He in a trap: a two-sided bound from Temple's inequality, and the terms that raise the lower bound

Electrons 1 and 2 move around a fixed nucleus of charge 2. Their distances from it are a and b, and from each other u, and ∇ acts on the coordinates of both. A harmonic trap of frequency 15 pulls both towards the nucleus. E is the ground-state energy. In atomic units
  H = −∇²/2 + V, with V = −2/a − 2/b + 1/u + 225a²/2 + 225b²/2.
The task is to bound E from both sides, without a basis set. Proved bounds are rounded outwards at each step, starting from unrounded values. The window and the final percentages come from the printed energies, and a number after “at most” is rounded up.

Use Hylleraas's coordinates s = a + b, t = a − b and u. Let p = ab, and let c = (a² + b² − u²)/(2ab) be the cosine of the angle at the nucleus. So V = 1/u − 2s/p + 225s²/4 + 225t²/4, and the configurations are |t| ≤ u ≤ s. The lowest state is unique and has no nodes, so it is a function of s, t and u that is even in t. With Δ = ∇²,
  |∇s|² = 2, |∇t|² = 2, |∇u|² = 2, ∇s·∇t = 0, ∇s·∇u = s(1 − c)/u, ∇t·∇u = t(1 + c)/u, Δs = 2s/p, Δt = −2t/p, Δu = 4/u.

Let E₁ be the next level among states of this form, or the start of their continuum if there is none. On these states (H − E)(H − E₁) ≥ 0, as no level lies between. For a trial state with mean ⟨H⟩ < E₁ and variance σ² = ⟨H²⟩ − ⟨H⟩², that gives
  ⟨H⟩ − σ²/(E₁ − ⟨H⟩) ≤ E ≤ ⟨H⟩ (Temple's inequality).
E₁ may be replaced by a proved lower bound that is still above ⟨H⟩, but not by a variational estimate, which is too high. So first bound E₁ from below.

Leaving out the nonnegative term 1/u can only lower each level. Share the kinetic energy between K = −κ∇²/2 − 2/a − 2/b and L = −η²∇²/2 + 225a²/2 + 225b²/2, with κ + η² = 1.
Take K first. The two particles then move independently in hydrogen-like orbitals of energy −2/(κn²), and the two lowest states of this symmetry are 1s² and 1s2s. So its two lowest levels are at least K₀ = −4/κ and K₁ = −5/(2κ).
Now take L. This is an oscillator of frequency 15η in six dimensions, in which the two lowest states of this symmetry have 0 and 2 quanta. So its two lowest levels are at least L₀ = 45η and L₁ = 75η.
By Weyl's inequality, E₁ is at least K₁ + L₀ and at least K₀ + L₁. Scan η from 0 to 0.95 in steps of 0.05. Some of the results, including the best, are:
  η | K₁ + L₀ | K₀ + L₁
  0 | −2.5 | −4.0
  0.3 | 10.7 | 18.1
  0.6 | 23.0 | 38.7
  0.9 | 27.3 | 46.4
  0.85 | 29.2 | 49.3
The best is η = 0.85, which proves E₁ ≥ 49.3.

So use E₁ ≥ 49.3. Now take ψ = P exp(−S). For any function g,
  H(g exp(−S)) = (Wg + ∇S·∇g − Δg/2) exp(−S), with W = V + ΔS/2 − |∇S|²/2.
The variance is the mean square of Hψ/ψ − ⟨H⟩, the deviation of the local energy. Each round shows how much of it lies in a few regions, but chooses its term by scanning a fixed list of 28 terms for P and 4 for S. A constant in a denominator is tried at two values, and the better is used. Terms are ranked by the lower bound that they give. The best term, one of the next four, the one with the lowest ⟨H⟩ and a few drawn at random are shortlisted and optimized more thoroughly, and the best of them is kept. A large variational calculation, which is no part of the proof, is done first to set the regions and the constants, to measure gains and to judge when to stop.
The tables below are only computed. Those of the shortlists use unrounded values, and leave out near-ties with the best. For each state that is kept, P is optimized again after S is rounded, and ⟨H⟩ and σ² are enclosed by quadrature with rigorous error bounds.

Start with S = 5s and P = 1.
Then ⟨H⟩ ≈ 35.12 and σ² ≤ 586. Temple's correction is at most 586/14.1 ≤ 41.6, which proves −6.5 ≤ E ≤ 35.2.

Round 1. Of six regions, which may overlap, those with the most variance are:
  region | probability | share of σ² | mean deviation there
  min(a, b) < 0.08 | 9% | 46% | 33
  s < 0.3 | 8% | 23% | 17
  max(a, b) > 0.5 | 23% | 46% | 21
With S = αs, some shortlisted terms for P have these values of ∇S·∇g − Δg/2:
  g = su: s(c − 3)/u − su/p + αs²(1 − c)/u + 2αu
  g = s³: −6s − 3s³/p + 6αs²
  g = s²t²: −2s² − 2t² + 4αst²
  g = t²/(0.3 + s): −2/(0.3 + s) + 2t²/(p(0.3 + s)) + st²/(p(0.3 + s)²) − 2αt²/(0.3 + s)² − 2t²/(0.3 + s)³
With all the parameters optimized again for each shortlisted term:
  term | its coefficient | ⟨H⟩ | σ² | lower bound
  s² + t² in S | 3.0 | 29.6048 | 6.90 | 29.254
  su in P | −0.44 | 33.6950 | 426 | 6.4
  s³ in P | −0.20 | 33.9162 | 457 | 4.2
  s²t² in P | −0.32 | 34.2491 | 515 | 0.0
  t²/(0.3 + s) in P | −1.5 | 32.5115 | 281 | 15.8
Keep s² + t² in S. Rounded, S = 1.8s + 3(s² + t²) and P = 1.
Then ⟨H⟩ ≈ 29.6037 and σ² ≤ 6.90. Temple's correction is at most 6.90/19.6 ≤ 0.353, which proves 29.250 ≤ E ≤ 29.604.

Round 2. Of six regions, which may overlap, those with the most variance are:
  region | probability | share of σ² | mean deviation there
  u < 0.15 | 6% | 68% | 5.9
  s < 0.3 | 8% | 29% | 1.8
  c > 0.8 | 10% | 66% | 3.8
With S = αs + β(s² + t²), some shortlisted terms for P have these values of ∇S·∇g − Δg/2:
  g = s³: −6s − 3s³/p + 6αs² + 12βs³
  g = s: −s/p + 2α + 4βs
  g = u: −2/u + αs(1 − c)/u + 2βs²(1 − c)/u + 2βt²(1 + c)/u
With all the parameters optimized again for each shortlisted term:
  term | its coefficient | ⟨H⟩ | σ² | lower bound
  s³ in P | −0.18 | 29.59734 | 6.27 | 29.279
  s in P | −0.56 | 29.59782 | 6.30 | 29.278
  u in P | 0.43 | 29.55636 | 0.926 | 29.5095
  u in S | −0.40 | 29.56114 | 1.15 | 29.5027
  u/(1 + u) in P | 0.52 | 29.55011 | 0.673 | 29.5160
Keep u/(1 + u) in P. Rounded, S = 1.87s + 3.1(s² + t²) and P = 1 + 0.5u/(1 + u).
Then ⟨H⟩ ≈ 29.55087 and σ² ≤ 0.697. Temple's correction is at most 0.697/19.7 ≤ 0.0354, which proves 29.5154 ≤ E ≤ 29.5509.

Round 3. Of six regions, which may overlap, those with the most variance are:
  region | probability | share of σ² | mean deviation there
  min(a, b) < 0.08 | 7% | 23% | 0.2
  s < 0.3 | 8% | 24% | 0.9
  max(a, b) > 0.5 | 8% | 39% | 1.4
With S = αs + β(s² + t²), some shortlisted terms for P have these values of ∇S·∇g − Δg/2:
  g = t²u²: −2t²(5 + 2c) − 2u² + 2t²u²/p + 2αst²(1 − c) + 4βs²t²(1 − c) + 4βt⁴(1 + c) + 8βt²u²
  g = st²: −2s + st²/p + 2αt² + 12βst²
  g = t²/s: −2/s − 2t²/s³ + 3t²/(sp) − 2αt²/s² + 4βt²/s
  g = t²/u: 2t²(1 + c)/u³ − 2/u + 2t²/(up) − αst²(1 − c)/u³ − 2βs²t²(1 − c)/u³ − 2βt⁴(1 + c)/u³ + 8βt²/u
  g = s²: −2 − 2s²/p + 4αs + 8βs²
  g = t²u/s²: −2t²(1 + 2c)/(s²u) − 2u/s² − 6t²u/s⁴ + 4t²u/(s²p) + αt²(1 − c)/(su) − 4αt²u/s³ + 2βt⁴(1 + c)/(s²u) + 2βt²(1 − c)/u
With all the parameters optimized again for each shortlisted term:
  term | its coefficient | ⟨H⟩ | σ² | lower bound
  t²u² in P | −0.33 | 29.54869 | 0.589 | 29.5189
  st² in P | −0.30 | 29.54864 | 0.552 | 29.5207
  t²/s in P | 0.11 | 29.54605 | 0.323 | 29.5297
  t²/u in P | 0.046 | 29.54863 | 0.560 | 29.5203
  s² in P | no gain (meaning under about 1% of what is left to gain)
  t²u/s² in P | 0.080 | 29.54583 | 0.340 | 29.5286
Keep t²/s in P, although t²u/s² in P gives a lower ⟨H⟩. Rounded, S = 1.68s + 3.26(s² + t²) and P = 1 + 0.5u/(1 + u) + 0.11t²/s.
Then ⟨H⟩ ≈ 29.54611 and σ² ≤ 0.330. Temple's correction is at most 0.330/19.7 ≤ 0.0168, which proves 29.5293 ≤ E ≤ 29.5462.

Round 4. Of six regions, which may overlap, those with the most variance are:
  region | probability | share of σ² | mean deviation there
  min(a, b) < 0.08 | 7% | 30% | within ±0.05
  s < 0.3 | 7% | 23% | −0.2
  max(a, b) > 0.5 | 8% | 35% | 0.8
With S = αs + β(s² + t²), some shortlisted terms for P have these values of ∇S·∇g − Δg/2:
  g = u³: −12u + 3αsu(1 − c) + 6βs²u(1 − c) + 6βt²u(1 + c)
  g = 1/(0.3 + s): s/(p(0.3 + s)²) − 2α/(0.3 + s)² − 4βs/(0.3 + s)² − 2/(0.3 + s)³
  g = s²t²: −2s² − 2t² + 4αst² + 16βs²t²
  g = t⁶: −30t⁴ + 6t⁶/p + 24βt⁶
With all the parameters optimized again for each shortlisted term:
  term | its coefficient | ⟨H⟩ | σ² | lower bound
  u³ in P | no gain
  1/(0.3 + s) in P | 0.066 | 29.54351 | 0.134 | 29.5367
  s²t² in P | −0.49 | 29.54348 | 0.137 | 29.5365
  t⁶ in P | no gain
  st² in P | −0.39 | 29.54351 | 0.131 | 29.5369
Keep st² in P, although s²t² in P gives a lower ⟨H⟩. Rounded, S = 1.72s + 3.2(s² + t²) and P = 1 + 0.49u/(1 + u) + 0.12t²/s − 0.4st².
Then ⟨H⟩ ≈ 29.543631 and σ² ≤ 0.135. Temple's correction is at most 0.135/19.7 ≤ 0.00686, which proves 29.53677 ≤ E ≤ 29.54364.

Round 5. Of six regions, which may overlap, those with the most variance are:
  region | probability | share of σ² | mean deviation there
  min(a, b) < 0.08 | 7% | 35% | −0.09
  s < 0.3 | 7% | 32% | −0.04
  max(a, b) > 0.5 | 7% | 37% | 0.39
With S = αs + β(s² + t²), some shortlisted terms for P have these values of ∇S·∇g − Δg/2:
  g = u³/s: −3u(3 + c)/s − 2u³/s³ + u³/(sp) − 2αu³/s² + 3αu(1 − c) + 6βsu(1 − c) + 6βt²u(1 + c)/s − 4βu³/s
With all the parameters optimized again for each shortlisted term:
  term | its coefficient | ⟨H⟩ | σ² | lower bound
  u³/s in P | no gain
  1/(0.3 + s) in P | 0.039 | 29.542822 | 0.0785 | 29.53885
  u/(0.3 + s) in P | −0.045 | 29.543504 | 0.121 | 29.53740
  s³ in P | −0.15 | 29.542656 | 0.0531 | 29.53997
Keep s³ in P. Rounded, S = 1.81s + 3(s² + t²) and P = 1 + 0.49u/(1 + u) + 0.07t²/s − 0.6st² − 0.15s³.
Then ⟨H⟩ ≈ 29.542650 and σ² ≤ 0.0539. Temple's correction is at most 0.0539/19.7 ≤ 0.00274, which proves 29.53991 ≤ E ≤ 29.54266.

Round 6. Of six regions, which may overlap, those with the most variance are:
  region | probability | share of σ² | mean deviation there
  min(a, b) < 0.08 | 7% | 35% | within ±0.005
  s < 0.3 | 7% | 31% | within ±0.005
  max(a, b) > 0.5 | 7% | 28% | 0.20
With S = αs + β(s² + t²), some shortlisted terms for P have these values of ∇S·∇g − Δg/2:
  g = u⁴: −20u² + 4αsu²(1 − c) + 8βs²u²(1 − c) + 8βt²u²(1 + c)
With all the parameters optimized again for each shortlisted term:
  term | its coefficient | ⟨H⟩ | σ² | lower bound
  u⁴ in P | no gain
  1/(0.3 + s) in P | 0.027 | 29.542432 | 0.0298 | 29.54092
  t²u² in P | no gain
  t² in S | 0.13 | 29.542533 | 0.0423 | 29.54039
Keep 1/(0.3 + s) in P. Rounded, S = 1.7s + 3.08(s² + t²) and P = 1 + 0.51u/(1 + u) + 0.09t²/s − 0.54st² − 0.14s³ + 0.026/(0.3 + s).
Then ⟨H⟩ ≈ 29.542448 and σ² ≤ 0.0309. Temple's correction is at most 0.0309/19.7 ≤ 0.00157, which proves 29.54087 ≤ E ≤ 29.54245.

Round 7. Of six regions, which may overlap, those with the most variance are:
  region | probability | share of σ² | mean deviation there
  min(a, b) < 0.08 | 7% | 41% | −0.08
  s < 0.3 | 7% | 24% | −0.01
  max(a, b) > 0.5 | 7% | 30% | 0.15
With S = αs + β(s² + t²), some shortlisted terms for P have these values of ∇S·∇g − Δg/2:
  g = t²/(0.3 + s): −2/(0.3 + s) + 2t²/(p(0.3 + s)) + 8βt²/(0.3 + s) + st²/(p(0.3 + s)²) − 2αt²/(0.3 + s)² − 4βst²/(0.3 + s)² − 2t²/(0.3 + s)³
  g = su: s(c − 3)/u − su/p + αs²(1 − c)/u + 2αu + 2βs³(1 − c)/u + 2βst²(1 + c)/u + 4βsu
  g = u³/s²: −6u(1 + c)/s² − 6u³/s⁴ + 2u³/(s²p) + 3αu(1 − c)/s − 4αu³/s³ + 6βt²u(1 + c)/s² − 8βu³/s² + 6βu(1 − c)
  g = t⁴: −12t² + 4t⁴/p + 16βt⁴
With all the parameters optimized again for each shortlisted term:
  term | its coefficient | ⟨H⟩ | σ² | lower bound
  t²/(0.3 + s) in P | 0.22 | 29.542416 | 0.0214 | 29.54133
  su in P | no gain
  t²/u in P | 0.0060 | 29.542439 | 0.0292 | 29.54096
  u³/s² in P | no gain
  t⁴ in P | 0.098 | 29.542402 | 0.0255 | 29.54111
Keep t²/(0.3 + s) in P, although t⁴ in P gives a lower ⟨H⟩. Rounded, S = 1.56s + 3.22(s² + t²) and P = 1 + 0.53u/(1 + u) + 0.04t²/s − 0.55st² − 0.09s³ + 0.055/(0.3 + s) + 0.22t²/(0.3 + s).
Then ⟨H⟩ ≈ 29.542419 and σ² ≤ 0.0217. Temple's correction is at most 0.0217/19.7 ≤ 0.00111, which proves 29.54130 ≤ E ≤ 29.54242.
Only seven rounds were planned, so stop here.

The window is 0.0011 wide. The large variational calculation gives E ≈ 29.54226 and E₁ ≤ 61.4 (computed). So 86% of the window lies below E, and a better bound on E₁ could cut Temple's correction by at most 38%.